Four protons and four neutrons in the 0f7/2 shell with a Gaussian force: bounds on the lowest I = 7, T = 0 level

Four protons and four neutrons occupy one j = 7/2 orbit, a finite basis of 16 states, as in the simplest model of ⁴⁸Cr on a ⁴⁰Ca core. In MeV,
H = −2 n₀ − 1.92 n₁ − 1.78 n₂ − 1.63 n₃ − 1.51 n₄ − 1.45 n₅ − 1.5 n₆ − 1.79 n₇,
where n_J counts the pairs of angular momentum J = 0, …, 7 (isospin 1 for even J, 0 for odd). The pair energies come, scaled and rounded, from an attraction ∝ exp(−r²/μ²) that is the same in all partial waves, with μ = 2 in units of the oscillator length. Bound E, the lowest of the eleven levels with total spin I = 7 and isospin T = 0.

Bounds are rounded outwards (lower ones down, upper ones up), and the certificate's collected terms down. Gaps and percentages come from the printed numbers.

⟨H⟩ depends only on the mean n_J ≥ 0, so minimizing it under any conditions that every state obeys bounds E from below. There are 8·7/2 = 28 pairs, so E ≥ 28·(−2) = −56. Written as a sum over pairs, T² fixes Y = n₀ + n₂ + n₄ + n₆ at T(T + 1)/2 + 3·8·6/8 = 18. Likewise I² fixes X = 2 n₁ + 6 n₂ + 12 n₃ + 20 n₄ + 30 n₅ + 42 n₆ + 56 n₇ at I(I + 1) + 8·6·j(j + 1) = 56 + 756 = 812. These sum rules give −50.90, at n₀ = 12, n₆ = 6 and n₇ = 10.

The square of the rank-k multipole operator (k = 2, …, 7) can't be negative. Recoupled into pairs, it is G_k = 8 + 2 Σ R_k(J) n_J ≥ 0, with R_k(J) = −8(−1)^J{7/2 7/2 J; 7/2 7/2 k} (a 6j symbol). The isovector one (k ≥ 1) is G′_k = 24 + 2 (Σ_(J even) − 3 Σ_(J odd)) R_k(J) n_J ≥ 0. The SO(5) quasi-spin Casimir gives n₀ = [(8 − v)(14 − v)/4 + t(t + 1)]/8 at seniority v and reduced isospin t. State counting allows (v, t) = (4, 0), (6, 1) and (8, 0), with n₀ = 5/4, 3/4 and 0, so n₀ ≤ 5/4.

Of these 14 inequalities the minimum violates eight. Each step imposes the violated one that raises the bound most. Only the closest runners-up are named, and bounds come from the unrounded minima.
1. G₇ = 8 − (12870 n₀ − 10010 n₁ + 6006 n₂ − 2730 n₃ + 910 n₄ − 210 n₅ + 30 n₆ − 2 n₇)/6435 is −16.0 there. Imposing G₇ ≥ 0 gives E ≥ −48.91, at n₀ = 7, n₁ = 35/9, n₆ = 11 and n₇ = 55/9. In its place, n₀ ≤ 5/4 would give −49.04, G′₁ (which was −43) would give −49.31 and G′₃ (which was −19) would give −49.35.
2. G₃ = 8 − (462 n₀ + 286 n₁ + 22 n₂ − 186 n₃ − 202 n₄ + 6 n₅ + 238 n₆ − 98 n₇)/231 is −176/9 there. Imposing G₃ ≥ 0 gives E ≥ −48.37, at n₀ ≈ 0.500, n₁ ≈ 1.88, n₂ ≈ 10.60, n₆ ≈ 6.90 and n₇ ≈ 8.12. In its place, n₀ ≤ 5/4 would give −48.43, G′₂ (which was −5.3) would give −48.47 and G′₇ (which was −8.2) would give −48.55.
3. G′₁ = 24 − (126 n₀ − 354 n₁ + 102 n₂ − 234 n₃ + 46 n₄ − 18 n₅ − 42 n₆ + 294 n₇)/63 is −16.9 there. Imposing G′₁ ≥ 0 gives E ≥ −47.59, at n₁ = 28/9, n₂ = 218/27, n₄ = 68/33, n₆ ≈ 7.87 and n₇ = 62/9. In its place, G′₂ (which was −1.6) would give −48.24.
4. G′₂ = 24 + (210 n₀ − 510 n₁ + 98 n₂ − 30 n₃ − 70 n₄ + 330 n₅ − 70 n₆ − 294 n₇)/105 is −9.48 there. Imposing G′₂ ≥ 0 gives E ≥ −47.48, at n₀ ≈ 0.144, n₁ ≈ 1.68, n₂ ≈ 9.17, n₃ ≈ 1.75, n₆ ≈ 8.69 and n₇ ≈ 6.56. In its place, G₆ (which was −1.2) would give −47.55.
5. G₄ = 8 + (1386 n₀ + 506 n₁ − 462 n₂ − 606 n₃ + 154 n₄ + 618 n₅ − 462 n₆ + 98 n₇)/693 is −2.99 there. Imposing G₄ ≥ 0 gives E ≥ −47.41, at n₀ ≈ 0.954, n₁ ≈ 1.60, n₂ ≈ 7.54, n₃ ≈ 1.86, n₄ ≈ 1.11, n₆ ≈ 8.39 and n₇ ≈ 6.54.
Now all 14 hold, and G₇ is no longer tight. For a certificate, subtract the conditions with rounded multipliers, collect terms, and give all 28 pairs the lowest coefficient:
H ≥ H − 0.1214 G₃ − 0.0542 G′₁ − 0.02119 G′₂ − 0.02246 G₄ − 0.2685 (Y − 18) − 0.008432 (X − 812)
≥ 8.7195 − 2.0046 n₀ − 2.0046 n₁ − 2.0046 n₂ − 2.0046 n₃ − 2.0046 n₄ − 1.8020 n₅ − 2.0046 n₆ − 2.0047 n₇
≥ 8.7195 − 28·2.0047 ≥ −47.42. The unrounded certificate, which isn't printed, proves the stronger −47.41.
Leaving out one group at a time, the linear program falls to −48.36 without the G′_k, to −47.76 without the odd-rank G_k and to −47.48 without the even-rank G_k, and can spare seniority.

Trial states in this sector bound E from above. The best I = 7, T = 0 vector in 150 determinants (0.1 s), with n_J ≈ 0.75, 1.07, 4.48, 1.95, 5.31, 1.95, 7.46, 5.03, gives E ≤ −45.74. (A state of greatest G₂ does as well, to two decimals.) The best vector's excess of 1.68 MeV over −47.42 comes from the certificate's terms (multiplier times value in the unrounded state), led by 0.1214·5.36 for G₃ (39%), 0.2027·1.95 for n₅ (24%), 0.0542·6.69 for G′₁ (22%), 0.02119·7.44 for G′₂ (9%) and 0.02246·4.25 for G₄ (6%).

For O of the form a†a†a† (T1) or a†a†a (T2), the three-body terms of O†O + OO† ≥ 0 cancel, which leaves 37 matrix conditions on the n_J, of size ≤ 8. Step 5 violates 23, above all T2 at rank 3/2 and isospin 1/2. That one implies 79 n₀ − 18 n₁ + 10 n₂ − 28 n₃ + 44 n₄ + 165 n₅ − 39 n₆ − 27 n₇ ≥ 0, where step 5 has −385, and this cut alone gives −47.03. With all 37, a minimum (uncertified) has n_J ≈ 1.25, 1.32, 5.12, 1.62, 3.74, 1.63, 7.89, 5.43.
conditions | E ≥ | gap | time
sum rules | −50.90 | 645% | <1 ms
linear program | −47.41 | 209% | 2 ms
+ T1 | −46.61 | 109% | 20 ms
+ T2 | −46.36 | 78% | 40 ms
Gaps to the upper bound are shares of the 0.80 MeV of binding below −44.94, the mean energy of all T = 0 states. So −46.36 ≤ E ≤ −45.74 MeV, with the lower bound from the T2 row, whose own certificate isn't printed.

For 8 nucleons and I = 7, each isospin has its own value of Y, and so its own two lower bounds and upper bound:
T | levels | linear program | + T1, T2 | E ≤
0 | 11 | −47.41 | −46.36 | −45.74
1 | 20 | −47.15 | −46.24 | −45.86
2 | 5 | −46.59 | −45.53 | −44.89
3 | 1 | −45.51 | −44.64 | −44.19
The best trial state has T = 1, but these figures don't exclude T = 0 as the lowest.